Blume–Emery–Griffiths model on the square-kagome lattice, with J₁, J₂, J₄, K₁ and D

The infinite square-kagome lattice has sites (−1,−1), (1,−1), (−1,1), (1,1) of type A and (3,0), (0,3) of type B, repeated with periods (6,0) and (0,6), with metric R² = x² + y². Each site has a spin S = 0 or ±1, and H = Σ J SᵢSⱼ + Σ K Sᵢ²Sⱼ² + Σ D Sᵢ², counting each pair once, with couplings labelled by symmetry class.

class | R² | example | pairs per site
1 | 4 | (−1,1) to (1,1), A–A | 2/3
2 | 5 | (1,1) to (3,0), A–B | 4/3
4 | 16 | (1,1) to (5,1), A–A | 2/3

Bound the ground-state energy per site, E₀, for (J₁, J₂, J₄, K₁, D) = (4, 2, −4, 3, −1), (12, 9, −11, 11, 3), (3, −2, −2, 3, 1) and (−12, −4, −1, −3, 4).

With spatial averages Q = ⟨S²⟩, C = ⟨SᵢSⱼ⟩ and X = ⟨Sᵢ²Sⱼ²⟩, the energy per site is E = (2/3)J₁C₁ + (4/3)J₂C₂ + (2/3)J₄C₄ + (2/3)K₁X₁ + (2/3)DQ_A + (1/3)DQ_B. An inequality that holds in every state of a small cluster can be averaged over all the cluster's symmetry images. That makes it a linear constraint on these moments in any configuration, periodic or not. Below, a, b, c, … are the values on a cluster's sites, in order, and brackets give the classes of their pairs. Each step adds a constraint that the last optimum violates, and minimizes E again. The steps were picked from a wider search, with the final certificate known.

For (4, 2, −4, 3, −1), E = −(2/3)Q_A − (1/3)Q_B + (8/3)C₁ + (8/3)C₂ − (8/3)C₄ + 2X₁. Term by term, E ≥ −9 at the moments (Q_A, Q_B, C₁, C₂, C₄, X₁) = (1, 1, −1, −1, 1, 0).
On the pair a (−1,1), b (1,1) [types AA; in class 1], ab + a²b² ≥ 0 in all 3² states, so L₁ = C₁ + X₁ ≥ 0. It was −1 at the last optimum; now linear programming gives E ≥ −7 at (1, 1, −1, −1, 1, 1).
On the triangle a (1,−1), b (3,0), c (1,1) [types ABA; ac in class 1; ab, bc in 2], a² + c² + ab + ac + bc − a²c² ≥ 0 in all 3³ states, so L₂ = 2Q_A + C₁ + 2C₂ − X₁ ≥ 0. It was −2; now E ≥ −19/3 at (1, 1, 0, −1, 1, 0).
On the sites of L₁, −a² − b² + a²b² ≥ −1 in all 3² states, so L₃ = 1 − 2Q_A + X₁ ≥ 0. It was −1; now E ≥ −14/3 at (1/2, 1, 0, −1/2, 1, 0).
On (1,1), (5,1) [types AA; in class 4], the integer N = a−b has ⟨N⟩ = 0 and ⟨N²⟩ = 2Q_A − 2C₄, so N(N−1) ≥ 0 gives L₄ = Q_A − C₄ ≥ 0. It was −1/2; now E ≥ −13/3 at (1, 1, −1, 0, 1, 1).
The certificate is E + 13/3 = (4/3)L₁ + (4/3)L₂ + 2L₃ + (2/3)L₄ + (1/3)(1 − Q_B) + 2(1 − C₄), in which no term is negative. From above, a search of periodic cells suggests S = −1 at (−1,−1), (−3,0), (1,1), (5,1), (1,5); otherwise S = +1, with periods (6,6), (6,−6) (12-site cell). Per cell SᵢSⱼ sums to −8 over 8, 0 over 16 and 8 over 8 pairs, which matches the optimum, so E₀ = −13/3.
Relative to the ordering energy (a uniformly random configuration’s energy minus this one’s), 2/9 + 13/3 = 41/9, the gap went 102%, 59%, 44%, 7.3%, 0, and dropping one constraint reopens it to 7.3% (L₁), 59% (L₂), 44% (L₃) or 7.3% (L₄). For general couplings the multipliers are (2J₁ − 2J₂)/3 on L₁, 2J₂/3 on L₂, (4J₂ + 2K₁ − 2J₁)/3 on L₃, (4J₂ + 4K₁ + 2D − 4J₁)/3 on L₄, −D/3 on (1 − Q_B) and (4J₁ − 4J₂ − 2J₄ − 4K₁ − 2D)/3 on (1 − C₄). Varying J₄ alone, the proof holds for J₄ ≤ −1. Above −1 the structure is beaten by S = −1 where x + y ≡ 1, 3 mod 4; S = +1 for 0; otherwise S = 0 (12-site cell), with moments (1/2, 1, 0, −1/2, 1/2, 0).

For (12, 9, −11, 11, 3), E = 2Q_A + Q_B + 8C₁ + 12C₂ − (22/3)C₄ + (22/3)X₁. With L₁ to L₄, E ≥ −26/3 at (1/2, 0, 0, −1/2, 1/2, 0).
On (3,0), (1,1) [types BA; in class 2], a² + ab ≥ 0 in all 3² states, so L₅ = Q_B + C₂ ≥ 0. It was −1/2; now E ≥ −49/6 at (1/2, 1/2, 0, −1/2, 1/2, 0).
On the sites of L₂, 2b² + 2ab + ac + 2bc + a²c² ≥ 0 in all 3³ states, so L₆ = 2Q_B + C₁ + 4C₂ + X₁ ≥ 0. It was −1; now E ≥ −23/3 at (1/2, 1, 0, −1/2, 1/2, 0).
The certificate is E + 23/3 = (10/3)L₁ + (10/3)L₂ + 6L₃ + (22/3)L₄ + (4/3)L₆ + (5/3)(1 − Q_B). Take S = −1 where x + y ≡ 1, 3 mod 4; S = +1 for 0; otherwise S = 0 (12-site cell). Per cell SᵢSⱼ sums to 0 over 8, −8 over 16 and 4 over 8 pairs, which matches the optimum, so E₀ = −23/3.
Relative to the ordering energy, 142/27 + 23/3 = 349/27, the gap went 7.7%, 3.9%, 0, and dropping one constraint reopens it to 19% (L₁), 26% (L₂), 23% (L₃), 28% (L₄) or 3.9% (L₆). As C₁ = (1/2)L₁ + L₂ + L₃ − (1/2)L₆ − (1 − Q_B), any configuration within ε of E₀ has −(3/5)ε ≤ C₁ ≤ (3/10)ε.

For (3, −2, −2, 3, 1), E = (2/3)Q_A + (1/3)Q_B + 2C₁ − (8/3)C₂ − (4/3)C₄ + 2X₁. With L₁ to L₆, E ≥ −10/3 at (1, 0, −1, 1, 1, 1).
On the sites of L₅, a² − ab ≥ 0 in all 3² states, so L₇ = Q_B − C₂ ≥ 0. It was −1; now E ≥ −3 at (1, 1, −1, 1, 1, 1).
On the sites of L₂, 2b² − 2ab + ac − 2bc + a²c² ≥ 0 in all 3³ states, so L₈ = 2Q_B + C₁ − 4C₂ + X₁ ≥ 0. It was −2; now E ≥ −5/3 at (1, 1, −1, 1/2, 1, 1).
On the sites of L₂, a² + c² − ab + ac − bc − a²c² ≥ 0 in all 3³ states, so L₉ = 2Q_A + C₁ − 2C₂ − X₁ ≥ 0. It was −1; now E ≥ −4/3 at (1/2, 1, 0, 1/2, 1/2, 0).
The certificate is E + 4/3 = (7/6)L₁ + (2/3)L₃ + (4/3)L₄ + (1/2)L₈ + (1/3)L₉ + (2/3)(1 − Q_B). Take S = 0 where x + y ≡ 0 mod 4; otherwise S = +1 (12-site cell). Per cell SᵢSⱼ sums to 0 over 8, 8 over 16 and 4 over 8 pairs, which matches the optimum, so E₀ = −4/3.
Relative to the ordering energy, 14/9 + 4/3 = 26/9, the gap went 69%, 58%, 12%, 0, and dropping one constraint reopens it to 29% (L₁), 12% (L₃), 23% (L₄), 5.8% (L₈) or 12% (L₉). The simpler choice of S = 0 where x − y ≡ 1, 2 mod 3; otherwise S = −1 (6-site cell) has moments (1/2, 1, 0, 1/2, 0, 0), so the certificate's nonzero term is L₄ = 1/2, and it lies (4/3)·(1/2) = 2/3 above the lower bound.

For (−12, −4, −1, −3, 4), E = (8/3)Q_A + (4/3)Q_B − 8C₁ − (16/3)C₂ − (2/3)C₄ − 2X₁. With L₁ to L₉, E ≥ −12 at (1, 1, 1, 1, 1, 1).
The certificate is E + 12 = (2/3)L₄ + (4/3)L₇ + L₉ + 9(1 − C₁) + 2(1 − C₂) + (1 − X₁). Take S = +1 everywhere. Per cell SᵢSⱼ sums to 4 over 4, 8 over 8 and 4 over 4 pairs, which matches the optimum, so E₀ = −12.
Relative to the ordering energy, 16/9 + 12 = 124/9, dropping one constraint reopens the gap to 15% (L₉). Dropping just L₄ or L₇ costs nothing. For general couplings the multipliers are −2J₄/3 on L₄, D/3 on L₇, (J₄ + D)/3 on L₉, (J₄ + D − 2J₁)/3 on (1 − C₁), (−4J₂ − 2J₄ − 3D)/3 on (1 − C₂) and (−J₄ − 2K₁ − D)/3 on (1 − X₁). Varying J₄ alone, the proof holds for −4 ≤ J₄ ≤ 0.

The searches whose results were kept took 0.05 s, with candidate clusters and inequalities already listed.